Is there a gap in a qubit chain with the move 011 ↔ 101?

Each site of an infinite chain has the states |0⟩, |1⟩, and H = Σhᵢ, where hᵢ acts on 3 consecutive sites as P₁ + P₂, with orthogonal projectors on
P₁: 3|011⟩ − |101⟩
P₂: |100⟩
Bound Δ, the infimum of the positive spectrum over all finite defects and domain walls between zero-energy states.

All bounds are rounded outwards (lower ones down, upper ones up). The percentage width comes from the printed bounds, as does the percentage after “at least”, which is rounded down.

The moves conserve the count N(1). Up to period 3, the repeating patterns on which no term acts are 0 and 1.

Upper bounds. H maps a finite defect in such patterns only to other shapes and positions of it, and any positive level among these is at least Δ (z is the Bloch phase per step, tried at ±1). A search of hundreds of defects for low levels gave these examples:
- …000 11001 000… and …000 101001 000… form a closed class, which stays in place. On it 10H = [[29,−3], [−3,21]]. Here the lowest level is 2.
- …111 000… cannot move. On it H = 1.
- …111 0 111… only hops, in steps of 1. On it 10H = 10 − 3z − 3z⁻¹. At z = 1 this is 2/5.

On 4 sites, h₁+h₂ splits the strings on which it acts into connected classes:
0011 0101 (and 1 more with this spectrum): [[9,−3], [−3,1]]/10, eigenvalues 0, 1
0100 (and 3 more with this spectrum): 1
0111 1011 1101: [[9,−3,0], [−3,10,−3], [0,−3,1]]/10, eigenvalues 0, 7/10, 13/10

On 5 sites, h₁+h₂+h₃ has these classes:
00011 00101 (and 1 more with this spectrum): [[9,−3], [−3,1]]/10, eigenvalues 0, 1
00100 (and 8 more with this spectrum): 1
00111 01011 01101 10011 10101: [[9,−3,0,0,0], [−3,10,−3,0,0], [0,−3,10,0,−3], [0,0,0,19,−3], [0,0,−3,−3,2]]/10, characteristic polynomial (x − 1)(10000x⁴ − 40000x³ + 49100x² − 18200x + 729), eigenvalues 0.0454, 0.577, 1, 1.42, …
01100 10100: [[19,−3], [−3,11]]/10, eigenvalues 1, 2
01110 10110 11010: [[9,−3,0], [−3,10,−3], [0,−3,1]]/10, eigenvalues 0, 7/10, 13/10
01111 10111 11011 11101: [[9,−3,0,0], [−3,10,−3,0], [0,−3,10,−3], [0,0,−3,1]]/10, characteristic polynomial x(x − 1)(50x² − 100x + 41), eigenvalues 0, (10 − 3√2)/10, 1, (10 + 3√2)/10

Lower bounds. Let εₘ be the least nonzero level of m consecutive terms with open ends. Terms more than 2 apart commute, so their products are ≥ 0, and ‖h‖ ≤ 1. Squaring the block and adding its translates, as Knabe did, then gives Δ ≥ (mεₘ − 2²)/(m − 2), which no length below makes positive. More flexibly, a semidefinite program makes Σᵢⱼhᵢhⱼ/(m − |i − j|) − γΣhᵢ/m + Y⊗1 − 1⊗Y ≥ 0 on the block, where Y acts on the excited states of m − 1 terms, within each class of strings that they connect. Over all translates Y cancels and only distant products are missing, so H² ≥ γH and Δ ≥ γ.
m | largest matrix | εₘ ≥ | in the class of | unknowns in Y | γ | seconds
3 | 5 | 0.0454 | 00111 | 9 | fails (≈ −0.15) | 0.02
4 | 9 | 0.0454 | 000111 | 38 | fails (≈ −0.11) | 0.03
5 | 14 | 0.0454 | 0000111 | 127 | 0.221 | 0.2
6 | 28 | 0.0454 | 00111111 | 405 | 0.229 | 0.4
7 | 48 | 0.0454 | 001111111 | 1265 | 0.325 | 2
8 | 90 | 0.0454 | 0011111111 | 4135 | 0.330 | 20
9 | 165 | 0.0454 | 00111111111 | – | not run | 0.2

What mattered at m = 7. Each version of that inequality is limited by a worst block state (uncertified), whose products at distance 0, 1, … add up to about the best γ, in units of its energy. With Y = 0 it has ≈0, ≈0, ≈0, 25, 25, 25, 25% of its energy on successive terms (averaged over degenerate states), whereas Y forces equal shares.
version | % of its energy in the leading parts of h | products by distance | γ
Y = 0 | P₁: 51, P₂: 49 | 1.000, −0.0001, −1.336, ≈0, ≈0, ≈0, ≈0 | none
no products beyond distance 2 | P₂: 51, P₁: 49 | 1.000, −0.004, −0.877 | 0.119
full | P₂: 53, P₁: 47 | 1.000, −0.001, −0.843, 0.001, 0.108, 0.001, 0.059 | 0.325

So 0.330 ≤ Δ ≤ 2/5, a width of 18% of the upper bound. The level ε₉ ≤ 0.0455, with ≈0, ≈0, ≈0, ≈0, ≈0, 1, 49, 1, 49% of its energy on successive terms, lies at least 86% below Δ: the ends put it inside the bulk gap.